Ground state of 11 particles with the Coulomb repulsion 1/r on an open cylinder

11 identical classical particles lie on the cylinder ρ = 1, 0 ≤ z ≤ 8 (ρ is the distance from the z axis). Each of the 55 pairs adds v = 1/r, with r the straight-line distance. Enclose the lowest energy E₀ over all configurations.

Bounds are rounded outwards (lower ones down, upper ones up). Gaps come from the printed bounds.

The tangent in r² at r = 6.12 gives v ≥ 0.24509 − 0.0021814r² (rounded outwards). All points lie in a ball of squared radius 17, so Σ_pairs r² ≤ 2057, and E₀ ≥ 8.99. A regular 11-gon at ρ = 1 has the distances 0.563, 1.081, 1.511, 1.819, 1.98. Unrounded, they give v = 1.77, 0.925, 0.662, 0.550, 0.505, so E₀ ≤ 48.6.

The best of 600 numerical descents (point group C2), with its particles grouped by place on the meridian, and with distances and energies from the unrounded positions:
particles | ρ | z | azimuths φ (°) | nearest r | Σv within
3 | 1 | 0 | 0 118 232 | 1.68 to 1.71 | 1.736
1 | 1 | 2.027 | 293 | 2.022 | 0
1 | 1 | 2.64 | 82 | 2.022 | 0
1 | 1 | 4 | 208 | 2.244 | 0
1 | 1 | 5.36 | 334 | 2.022 | 0
1 | 1 | 5.973 | 123 | 2.022 | 0
3 | 1 | 8 | 56 184 299 | 1.68 to 1.71 | 1.736
Pairs between rows add 12.913. The total, verified and rounded up, gives E₀ ≤ 16.385.

Let K(x, x′) = Σ_m K_m(s, s′) cos m(φ − φ′), s being the place on the meridian. If each K_m is a positive semidefinite form in a few functions of s, then Σ_ij K, with i = j included, is a sum of squares. Subtracting it and sharing the one-body terms among the pairs gives E₀ ≥ 55 min [v − 2K(x, x′) + W(x) + W(x′)] with W = −K(x, x)/10. With functions adapted to the trial configuration above, a semidefinite program picks K at sampled positions, and the minimum is then bounded rigorously on small cells that cover all positions. Its dual, the relaxed optimum, is a pair distribution that no configuration need have. The table gives its (uncertified) particle count and mean z in zones cut midway between the rows above, omitting zones with under 0.01 and merging neighbours whose means nearly coincide. Gaps are relative to 11a|v′(a)| = 6.43, with a = 1.71 the median nearest distance.
functions for m = 0, 1, … | relaxed optimum | lower bound | gap | seconds
5 1 | 3.61 at ≈0, 0.94 at 1.79, 0.55 at 3.01, 0.81 at 3.99, 0.52 at 5.01, 0.95 at 6.18, 3.62 at 8 | 14.76 | 25% | 3.9
6 4 | 3.4 at ≈0, 0.72 at 2.03, 0.93 at 2.84, 0.9 at 4.01, 0.92 at 5.16, 0.72 at 5.97, 3.41 at 8 | 15.857 | 8.2% | 3.8
9 6 4 | 3.31 at ≈0, 0.71 at 2.15, 1 at 2.66, 0.98 at 4.01, 0.96 at 5.34, 0.73 at 5.85, 3.31 at 8 | 16.269 | 1.8% | 6.1
11 10 8 5 | 3.22 at ≈0, 0.56 at 2.3, 1.4 at 2.65, 0.64 at 4, 1.96 at 5.45, 3.22 at 8 | 16.349 | 0.56% | 5.4
13 12 12 11 8 5 | 3.23 at ≈0, 0.48 at 2.29, 1.61 at 2.7, 0.37 at 4.01, 1.42 at 5.26, 0.66 at 5.69, 3.23 at 8 | 16.354 | 0.48% | 10

Of the best kernel's gap of 0.031 (with shares from unrounded values), 59% is the trial's Σ_ij K, led by m = 0 (47%), m = 2 (4%) and m = 3 (3%). Passing from sampled positions to whole cells loses 5%, and the rest is pairs above the minimum.

The number n of particles with 2.25 < z < 5.75 is 3 in the trial and 4.46 in the best kernel's relaxed optimum. Adding up the table's zones by their means would give 4.54, but the cut runs through a zone. Once n is fixed, pairs with two, one or no particles there can have separate minima. For n = 3 a new kernel gives 3 × 0.297189 + 24 × 0.297343 + 28 × 0.297386 ≥ 16.354. One more kernel is made for n = 0 to 2 together and one for n = 4 to 11 together (29 s in all), and each n takes the best bound from any kernel, the earlier ones included:
n | E, at least
0 | 16.364
1 | 16.361
2 to 4 | 16.355
5 to 6 | 16.354
7 to 11 | 16.355
No value of n is ruled out. In all, 16.354 ≤ E₀ ≤ 16.385, a gap of 0.48% against the tangent's 115%.